Cluster expansion of a lattice gas on the hyperoctagon lattice: how to share the energy among clusters

The infinite hyperoctagon lattice has sites (1,0,−1), (0,0,0), (−1,1,0), (0,−1,1), repeated with periods (2,2,2), (2,−2,2) and (−2,2,2), with metric R² = x² + y² + z². Each site has an occupation n = 0 or 1, and H = Σ V nᵢnⱼ + Σ W nᵢnⱼnₖ − Σ μ nᵢ, counting each pair once, with couplings labelled by symmetry class. W acts on every image of the triangle (1,0,−1), (0,0,0), (−1,1,0) (3 per site).

class | R² | example | pairs per site
1 | 2 | (0,0,0) to (−1,1,0) | 3/2

Bound the ground-state energy per site, E₀, for (V₁, W, μ) = (6, 1, 2), (5, 1, 17) and (4, 1, 16).

With spatial averages θ = ⟨n⟩, P = ⟨nᵢnⱼ⟩ and T = ⟨nᵢnⱼnₖ⟩, the energy per site is E = (3/2)V₁P₁ + 3WT − μθ. If a cluster's energy ε averages to E over its symmetry images, then E₀ ≥ min ε. Equal shares divide each coefficient by the number of such terms in the cluster. Optimized shares, from a linear program, move weight between terms that are congruent under the lattice's symmetries. Consistent marginals also allow differences of congruent products that are not in H, which average to zero too. Every bound is checked exactly on all states. The clusters need not be nested, and a site's letter also stands for its value.

sites | cluster | terms in θ, P₁, T | states up to symmetry
4 | a (1,0,−1), b (0,0,0), c (−1,1,0), d (0,−1,1) | 4, 3, 3 | 8
6 | a (1,0,−1), b (−2,1,−1), c (0,0,0), d (−1,1,0), e (0,−1,1), f (−1,2,1) | 6, 5, 6 | 24
8 | a (1,0,−1), b (0,0,0), c (−1,1,0), d (0,−1,1), e (3,2,1), f (2,2,2), g (1,3,2), k (2,1,3) | 8, 6, 6 | 56
10 | a (1,−1,−2), b (1,0,−1), c (−2,1,−1), d (2,1,−1), e (0,0,0), f (−1,1,0), g (−1,−2,1), k (0,−1,1), l (−1,2,1), m (1,−1,2) | 10, 9, 12 | 208
12 | a (1,0,−1), b (2,1,−1), c (0,0,0), d (3,1,0), e (−1,−2,1), f (0,−1,1), g (3,2,1), k (4,3,1), l (1,−1,2), m (2,2,2), o (1,0,3), p (2,1,3) | 12, 12, 14 | 1120

The 4-site cluster can be checked by hand. The table below lists its states up to symmetry, with their sums of the terms in θ, P₁, T, and their energies.
For (6, 1, 2), equal shares for (θ, P₁, T) are (−1/2, 3, 1), which gives ε₁ ≥ −3/2. Adding (1/6)(a + c + d) − (1/2)b, which averages to 0, gives ε₁′ ≥ −1.
For (5, 1, 17), equal shares are (−17/4, 5/2, 1), which gives ε₂ ≥ −51/4. Adding (27/20)(a + c + d) − (81/20)b, which averages to 0, gives ε₂′ ≥ −87/10.
For (4, 1, 16), equal shares are (−4, 2, 1), which gives ε₃ ≥ −12. Adding (6/5)(a + c + d) − (18/5)b, which averages to 0, gives ε₃′ ≥ −42/5.

abcd | sums of its terms | 2ε₁ | 3ε₁′ | 4ε₂ | 10ε₂′ | ε₃ | 5ε₃′
0000 | 0, 0, 0 | 0 | 0 | 0 | 0 | 0 | 0
0001 | 1, 0, 0 | −1 | −1 | −17 | −29 | −4 | −14
0011 | 2, 0, 0 | −2 | −2 | −34 | −58 | −8 | −28
0100 | 1, 0, 0 | −1 | −3 | −17 | −83 | −4 | −38
0101 | 2, 1, 0 | 4 | 5 | −24 | −87 | −6 | −42
0111 | 3, 2, 1 | 11 | 16 | −27 | −81 | −7 | −41
1011 | 3, 0, 0 | −3 | −3 | −51 | −87 | −12 | −42
1111 | 4, 3, 3 | 20 | 30 | −26 | −65 | −7 | −35

For (6, 1, 2), take particles only where 2x + y ≡ 0, 1 mod 4 (8-site cell, space group P4₃32). Its moments (θ, P₁, T) are (1/2, 0, 0), so E₀ ≤ −1. The table gives a lowest state of each cluster under equal shares, and its lower bounds. Gaps, in brackets, are relative to the ordering energy (a uniformly random configuration’s energy minus this one’s), 13/8 + 1 = 21/8. Consistent marginals gain nothing over optimized shares on these clusters. An entry “same” repeats the bound to its left.

sites | lowest state | equal | optimized
4 | 1011 | −3/2 (19%) | −1
6 | 110011 | −4/3 (13%) | −1
8 | 10111011 | −3/2 (19%) | −1
10 | 1011101011 | −7/5 (15%) | −1
12 | 001110010110 | −1 | same

So E₀ = −1. On 4 sites equal shares pick 1011, which, averaged over the cluster's symmetries, gives ⟨b⟩ = 0 but ⟨a⟩ = 1, although these are congruent.

For (5, 1, 17), take vacancies only where 5x + 2y − z ≡ 0, 1, 8, 10 mod 12 (12-site cell, space group P321). Its moments are (7/12, 1/6, 0), so E₀ ≤ −26/3. Gaps, in brackets, are relative to the ordering energy, −25/4 + 26/3 = 29/12. Consistent marginals gain nothing over optimized shares on these clusters.

sites | lowest state | equal | optimized
4 | 1011 | −51/4 (169%) | −87/10 (1.4%)
6 | 110011 | −34/3 (110%) | −87/10 (1.4%)
8 | 10111011 | −51/4 (169%) | −87/10 (1.4%)
10 | 1011101011 | −119/10 (134%) | −87/10 (1.4%)
12 | 011110011101 | −121/12 (59%) | −87/10 (1.4%)

So −87/10 ≤ E₀ ≤ −26/3.

For (4, 1, 16), take vacancies only where 3x + 2y − z ≡ 0, 3 mod 8 (8-site cell, space group C2). Its moments are (5/8, 1/4, 1/24), so E₀ ≤ −67/8. Gaps, in brackets, are relative to the ordering energy, −49/8 + 67/8 = 9/4. Consistent marginals gain nothing over optimized shares on these clusters.

sites | lowest state | equal | optimized
4 | 1011 | −12 (161%) | −42/5 (1.1%)
6 | 110011 | −32/3 (102%) | −42/5 (1.1%)
8 | 10111011 | −12 (161%) | −42/5 (1.1%)
10 | 1011101011 | −56/5 (126%) | −42/5 (1.1%)
12 | 011110011101 | −29/3 (57%) | −42/5 (1.1%)

So −42/5 ≤ E₀ ≤ −67/8.

The linear programs for the two largest clusters took 0.09 s on 10 sites and 0.4 s on 12 sites.